Bose–Hubbard model on the kagome lattice at fixed chemical potential: moment bootstrap

Each site of the infinite kagome lattice (corner-sharing triangles) holds any number of bosons, n = b†b. A site has 4 neighbours.
H = −Σ_⟨ij⟩ (b_i†b_j + h.c.) + 10 Σ n_i(n_i − 1) − Σ n_i.
Bound e, the lowest energy per site over all particle numbers.

Bounds and proved ranges are rounded outwards (lower ends down, upper ends up). Gaps come from the rounded bounds.

For a first lower bound, dropping (b_i − b_j)†(b_i − b_j) ≥ 0 from every bond leaves 10n(n − 1) − 5n on each site. For n = 0, 1, 2, … this convex function starts 0, −5, 10, 45, so e ≥ −5.

Trial states give the upper bounds −1.857 from a mean-field product with ⟨n⟩ = 0.68 and |⟨b⟩| = 0.62; −1.920 from a product of clusters of 3 sites.

The bootstrap works with the moments of a large periodic lattice's ground state, which stays a ground state when averaged over the space group, complex conjugation and the global phase. Let 1 be a neighbour of site 0, and average over the choices. Then
e = −⟨n⟩ + 10⟨b†²b²⟩ − 4⟨b₀†b₁⟩.
Minimizing this under constraints that the ground state obeys gives a lower bound. For any operators O, the matrix ⟨O†O′⟩ is positive (positivity), and ⟨[H, O]⟩ = 0 (stationarity). As no O can lower the energy, the matrix G(O, O′) = ½⟨O†[H, O′] + O′†[H, O]⟩ is positive too (stability). For example,
G(b, b) = ⟨n⟩ − 20⟨b†²b²⟩ + 4⟨b₀†b₁⟩
G(b†, b†) = −1 + 39⟨n⟩ + 20⟨b†²b²⟩ − 4⟨b₀†b₁⟩
G(n, n) = 4⟨b₀†b₁⟩
G(b², b²) = −18⟨b†²b²⟩ − 40⟨b†³b³⟩ + 8⟨b₀†²b₀b₁⟩
G(b†b², b†b²) = −19⟨b†²b²⟩ − 59⟨b†³b³⟩ − 20⟨b†⁴b⁴⟩ + 8⟨b₀†²b₀b₁⟩ + 4⟨b₀†³b₀²b₁⟩
G(b†², b†²) = 36 + 312⟨n⟩ + 258⟨b†²b²⟩ + 40⟨b†³b³⟩ − 16⟨b₀†b₁⟩ − 8⟨b₀†²b₀b₁⟩
G(b, b†b²) = −19⟨b†²b²⟩ − 20⟨b†³b³⟩ + 4⟨b₀†²b₀b₁⟩

The first rung is positivity for the operators 1, b₀², b₀³, and b, b† and n on site 0 and its 4 neighbours. Later rungs add stationarity and stability, which grow with the moments in use, and these groups of operators with their adjoints (not counting any that the first rung has):
hops (8 operators): b_i†b_j, n_j on bonds at site 0
far (44 operators): b within three steps
two-step (28 operators): b_i†b_k for two-step paths that contain site 0, other than the hops
cubics (42 operators): b_i, n_i b_i, n_i b_j, b_i†b_j² on the hops' bonds
pairs (17 operators): b_i², b_i b_j there
quartics (25 operators): b_i†²b_i², b_i†²b_i b_j, n_i n_j there
integers: ⟨O†(n₀ − m)(n₀ − m − 1)O′⟩ is positive, for m = 0…3 and O of degree 2 or less
Each dual certificate is checked in interval arithmetic. Its residual is controlled by a priori bounds ⟨b†ᵏbᵏ⟩ ≤ 1.3, 0.32, 0.14, 0.066, … for k = 1, 2, …, which follow from G(bᵏ, bᵏ) ≥ 0.

Each row keeps the earlier constraints. Where there was a choice, the first column shows the gap that each candidate would leave, and the best was taken. Gaps to −1.920 are relative to the size of the best trial state's hopping energy, which is 1.60.
gap if added | added | moments | largest matrix | e ≥ | gap | seconds (other candidates excluded)
– | first rung | 9 | 6 | −5.001 | 193% | 0.02
– | stationarity and stability | 15 | 6 | −5.001 | 193% | 0.02
hops 73%, far 193%, two-step 94%, cubics 23%, pairs 193%, quartics 193%, integers 191%* | cubics | 66 | 26 | −2.285 | 23% | 0.04
hops 23%, far 19%, two-step 23%, pairs 22%, quartics 23%, integers 20% | far | 157 | 48 | −2.218 | 19% | 0.2
hops 19%, two-step 19%, pairs 18%, quartics 18%, integers 16% | integers | 222 | 48 | −2.173 | 16% | 0.3
hops 16%, two-step 16%, pairs 16%, quartics 16% | quartics | 258 | 48 | −2.168 | 16% | 0.3
hops 14%, two-step 14%, pairs 15% | hops | 773 | 48 | −2.143 | 14% | 2
two-step 12%, pairs 14% | two-step | 861 | 67 | −2.111 | 12% | 3
– | pairs | 861 | 67 | −2.110 | 12% | 3
The last rung has 104 stationarity equations. Its gap is 32% without stability, 15% without quartics, 14% without hops, 14% without cubics, 14% without two-step, 14% without far and still 12% without any one of integers, stationarity or pairs. An asterisk means that the solver stalled short of the optimum, and the entry is the best that was certified with those constraints or some of them.

Some optimal moments of the first and last rungs follow. They are uncertified, and quantities at an optimum use their unrounded values. Extremizing a moment on the last rung, with the energy held below the best trial state's, proves a range for it. A dash marks a first-rung moment that isn't in e.
moment | first rung | last rung | proved range
⟨n⟩ | 1.00 | 0.72 | 0.58 to 0.87
⟨b†²b²⟩ | 0.000 | 0.040 | 0.019 to 0.051
⟨b₀†b₁⟩ | 1.000 | 0.448 | 0.360 to 0.455
⟨n₀n₁⟩ | – | 0.47 | 0.27 to 0.73
⟨b†³b³⟩ | – | 0.0007 | 0.000008 to 0.0012
At the last optimum, G(b, b†b²)² ≤ G(b, b) G(b†b², b†b²) reads 0.312² ≤ 1.71 × 0.137. The density is strictly between 0 and 1, which excludes a Mott insulator of integer filling. Maximizing e under the same constraints, with no trial state, gives e ≤ −1.223. In all, −2.110 ≤ e ≤ −1.920. Fitted to the last rung's moments, the operator A ≈ b₀ + 3.25n₀b₀ − 0.41 Σ_j b_j + 0.073n₀ Σ_j b_j − 0.33 Σ_j n_j b_j has ⟨A†A⟩ = 0.0020 before rounding, against 0.72 for its first term alone, so its square is a nearly tight constraint.

With stationarity, stability, cubics, far and integers added, at other chemical potentials:
coefficient of Σ n | e ≥ | trial state's e | ⟨n⟩
−6 | −6.61 | −6.37 | 0.88 to 1.04
−11 | −11.74 | −11.37 | 0.97 to 1.20